Temple and Schur bounds for Cu₃Ni₂ as a triangular bipyramid

Sites 1, 2, 3 are Cu²⁺ (s = 1/2); sites 4, 5 are Ni²⁺ (s = 1). H = Σ J Sᵢ·Sⱼ over 9 bonds (model values, cm⁻¹):
J = 50 on 1–4
J = 40 on 1–5, 2–4, 2–5, 3–4, 3–5
J = 20 on 1–2, 2–3
J = 16 on 1–3
Bound E(S), the lowest energy of total spin S, and find the ground state's spin.

Bounds are rounded outwards (lower ones down, upper ones up), and the squared elements w and the terms of Schur's sum are rounded up. Errors and differences come from the printed numbers.

With S(…) summing spins, H is H₀ = 16 S₁·S₃ + 20 S(1,3)·S₂ + 40 S(1,2,3)·S(4,5) plus V = 10 S₁·S₄. If S(1,3), S(1,2,3) and S(4,5) have spins a, b and c, H₀ has Kambe's levels ε = −2 a(a+1) − 10 b(b+1) − 20 c(c+1) + 20 S(S+1) − 19.5. Also 10 S₁·S₄ ≥ −10×(1/2)×(1 + 1) = −10.

By Weyl, a sector's nth level is at least its nth ε − 10; ρ is this bound for n = 2. Its first Kambe state has ⟨H⟩ = η ≥ E, where each bond of V adds J × projection factors × the dot product of the groups it joins. V's squared elements w to other states follow from 6j symbols, and only nonzero ones are listed. Temple gives E ≥ η − Σw/(ρ − η) if η < ρ. The Schur complement gives E ≥ L if L < ρ and Σ w/(ε − 10 − L) ≤ η − L.

S = 1/2, 6 multiplets: (a, b, c) = (1, 3/2, 2) at ε = −166, (1, 3/2, 1) at −86, (1, 1/2, 1) at −56, (0, 1/2, 1) at −52, …
  η = −166 + 10×(1/3)×(1/2)×(−9/2) = −173.5, and ρ = −96.
  To (1, 3/2, 1) at −86: w = 10²×5/144 < 3.473
  To (1, 1/2, 1) at −56: w = 10²×5/72 < 6.945
  To (0, 1/2, 1) at −52: w = 10²×5/24 < 20.84
  Temple: E ≥ −173.5 − 31.258/77.5 ≥ −173.904.
  Schur: L = −173.796 works, as 3.473/77.796 + 6.945/107.796 + 20.84/111.796 ≤ 0.0447 + 0.0645 + 0.1865 = 0.2957 ≤ 0.296.

S = 3/2, 7 multiplets: (a, b, c) = (1, 3/2, 2) at ε = −106, (1, 1/2, 2) at −76, (0, 1/2, 2) at −72, (1, 3/2, 1) at −26, …
  η = −106 + 10×(1/3)×(1/2)×(−3) = −111, and ρ = −86.
  To (1, 1/2, 2) at −76: w = 10²×1/16 = 6.25
  To (0, 1/2, 2) at −72: w = 10²×3/16 = 18.75
  To (1, 3/2, 1) at −26: w = 10²×1/9 < 11.112
  To (1, 1/2, 1) at 4: w = 10²×5/144 < 3.4723
  To (0, 1/2, 1) at 8: w = 10²×5/48 < 10.417
  Temple: E ≥ −111 − 50.0013/25 ≥ −113.001.
  Schur: L = −112.135 works, as 6.25/26.135 + 18.75/30.135 + 11.112/76.135 + 3.4723/106.135 + 10.417/110.135 ≤ 0.23915 + 0.62221 + 0.14596 + 0.03272 + 0.09459 = 1.13463 ≤ 1.135.

Diagonalization certifies −173.76410 ≤ E(1/2) ≤ −173.76409. Errors from that upper end, relative to η − E ≈ −173.5 + 173.76409 = 0.26409, with Schur and Ritz keeping the lowest Kambe states exactly:
  Weyl: ≥ −176 (847%)
  Temple: ≥ −173.904 (53%)
  1 state: ≥ −173.796 (12%), ≤ −173.5 (100%)
  2 states: ≥ −173.788 (9.1%), ≤ −173.541 (84%)
  3 states: ≥ −173.779 (5.6%), ≤ −173.601 (62%)
  5 states: ≥ −173.76410 (<0.01%), ≤ −173.76409 (<0.01%)
Second-order perturbation theory, −173.5 − 3.473/80 − 6.945/110 − 20.84/114 ≈ −173.789, is too low by 9.4% of η − E.

For other spins Weyl gives E(5/2) ≥ −16 from (1, 3/2, 2), E(7/2) ≥ 124 from (1, 3/2, 2). So S = 1/2 is lowest, by between −112.135 + 173.76409 = 61.62909 and −111 + 173.7641 = 62.7641 cm⁻¹.